Handy–Bessis bounds for the potential 1/r − r + 2r² inside a hard wall at r = 2 (four dimensions, ℓ = 1)

A particle in four dimensions has H = p² + V(r) inside a hard wall at r = 2, with V = 1/r − r + 2r² and ħ = 2m = 1. Its angular momentum is ℓ = 1. Bound the lowest level of this sector, E₀.

Bounds, including derived ones, are rounded outwards (lower ones down, upper ones up). Widths come from the printed numbers.

The reduced radial function u obeys −u″ + Uu = Eu, with U = 3.75r⁻² + r⁻¹ − r + 2r², and vanishes at the origin like r^(5/2). The lowest state has no node, so μₜ = ∫rᵗ Gu dr, with G = r^(5/2), are the moments of a positive measure. For a test function Gh, (H − E)Gh = GR with
  R = −h″ − 5r⁻¹h′ + (2r² − r + r⁻¹ − E)h.
At E = E₀, ∫GRu dr = −σh(2), where σ = r^(5/2) |u′| at r = 2. Taking h = rᵗ gives
  2μₜ₊₂ − μₜ₊₁ − Eμₜ + μₜ₋₁ − t(t + 4)μₜ₋₂ + σ·2ᵗ = 0
With μ₀ = 1, in terms of E, μ₁, μ₋₁ and μ₂,
  σ = E + μ₁ − μ₋₁ − 2μ₂
  μ₃ = −0.5 − E − μ₁ + 0.5Eμ₁ + 3.5μ₋₁ + 2.5μ₂
  μ₄ = 5.75 − 2.5E − 3μ₁ + 0.25Eμ₁ + 3.75μ₋₁ + 5.25μ₂ + 0.5Eμ₂
  μ₅ = 2.875 − 5.5E − 0.5E² + 5μ₁ − 0.375Eμ₁ + 0.25E²μ₁ + 5.875μ₋₁ + 1.75Eμ₋₁ + 10.125μ₂ + 1.5Eμ₂

Their Hankel matrix must be positive, also when weighted by 2r⁻¹ − 1. For instance,
  μ₁μ₃ − μ₂² = −0.5μ₁ − Eμ₁ − μ₁² + 0.5Eμ₁² + 2.5μ₁μ₂ + 3.5μ₁μ₋₁ − μ₂² ≥ 0
Where that fails, some h has R > 0 and is not negative at a wall, which the integral above forbids at E₀. At E = 8.3,
  h = r² − 5r + 6.03
  h′ = 2r − 5
  h″ = 2
  R = 2r⁴ − 11r³ + 8.76r² + 36.47r − 67.049 + 31.03r⁻¹
R is positive for 0 < r < 2, with minimum 0.15 at r ≈ 1.06. As h > 0 too, the local energy E + R/h exceeds E, and E₀ > 8.3 (Barta).
At E = 9.24,
  h = −r⁴ + 6.1r³ − 11r² + 1.2r + 8.804
  h′ = −4r³ + 18.3r² − 22r + 1.2
  h″ = −12r² + 36.6r − 22
  R = −2r⁶ + 13.2r⁵ − 18.86r⁴ − 43.964r³ + 156.148r² − 158.992r + 51.85104 + 2.804r⁻¹
R is positive for 0 < r < 2, with minimum 0.027 at r ≈ 1.13. Also h > 0, so E₀ > 9.24.
At E = 9.6,
  h = r⁴ − 6.4r³ + 12.8r² − 5.2r − 5.597
  h′ = 4r³ − 19.2r² + 25.6r − 5.2
  h″ = 12r² − 38.4r + 25.6
  R = 2r⁶ − 13.8r⁵ + 22.4r⁴ + 39.24r³ − 167.274r² + 202.717r − 105.0688 + 20.403r⁻¹
R is positive for 0 < r < 2, with minimum 0.017 at r ≈ 1.40. Here h(2) = 0.003, and h changes sign just inside the wall. Kept only where h < 0, so that hR < 0, the test function is a trial state of energy below E, so E₀ < 9.6.
The table has the best bounds found as more moments are used, each with an exactly checked h. Diagonalization guides the search for E. The interval's width is relative to the first excitation energy in this sector, E₁ − E₀ ≈ 11.2.

moments up to | matrix size | E₀ | width | seconds
r² | 2 | ≥ 1.6 | — | 0.03
r⁴ | 3 | ≥ 8.6 | — | 0.03
r⁶ | 4 | [9.29, 9.54] | 0.022 | 0.04
r⁸ | 5 | [9.400, 9.422] | 0.0020 | 0.05
r¹⁰ | 6 | [9.4133, 9.4150] | 1.5×10⁻⁴ | 0.06
r¹² | 7 | [9.413867, 9.413940] | 6.5×10⁻⁶ | 0.07
r¹⁴ | 8 | [9.4139145, 9.4139171] | 2.3×10⁻⁷ | 0.07

With moments up to r⁶: without the matrix weighted by 2r⁻¹ − 1, only E₀ ≥ 3.4 is found.

Let E* be the lowest level for ℓ = 2. With test functions r^(7/2) h, and now μₜ = ∫rᵗ r^(7/2) u dr and σ = r^(7/2) |u′| at r = 2,
  R = −h″ − 7r⁻¹h′ + (2r² − r + r⁻¹ − E)h
  2μₜ₊₂ − μₜ₊₁ − Eμₜ + μₜ₋₁ − t(t + 6)μₜ₋₂ + σ·2ᵗ = 0
  σ = E + μ₁ − μ₋₁ − 2μ₂
  μ₃ = −0.5 − E − μ₁ + 0.5Eμ₁ + 4.5μ₋₁ + 2.5μ₂
  μ₄ = 7.75 − 2.5E − 3μ₁ + 0.25Eμ₁ + 4.25μ₋₁ + 5.25μ₂ + 0.5Eμ₂
At E = 13.1,
  h = −r⁴ + 5.7r³ − 8.6r² − 3.2r + 11.202
  h′ = −4r³ + 17.1r² − 17.2r − 3.2
  h″ = −12r² + 34.2r − 17.2
  R = −2r⁶ + 12.4r⁵ − 9.8r⁴ − 73.47r³ + 183.964r² − 131.782r − 12.3462 + 33.602r⁻¹
R is positive for 0 < r < 2, with minimum 0.025 at r ≈ 1.71. Also h > 0, so E* > 13.1.
At E = 13.7,
  h = r⁴ − 6.2r³ + 12r² − 4.94r − 4.518
  h′ = 4r³ − 18.6r² + 24r − 4.94
  h″ = 12r² − 37.2r + 24
  R = 2r⁶ − 13.4r⁵ + 16.5r⁴ + 64.06r³ − 214.696r² + 251.596r − 135.0434 + 30.062r⁻¹
R is positive for 0 < r < 2, with minimum 0.017 at r ≈ 1.40. Here h(2) = 0.002, and h changes sign just inside the wall, so E* < 13.7.
Moments up to r¹⁴ put E* in [13.2766492, 13.2766512], and E* − E₀ in [3.8627321, 3.8627367].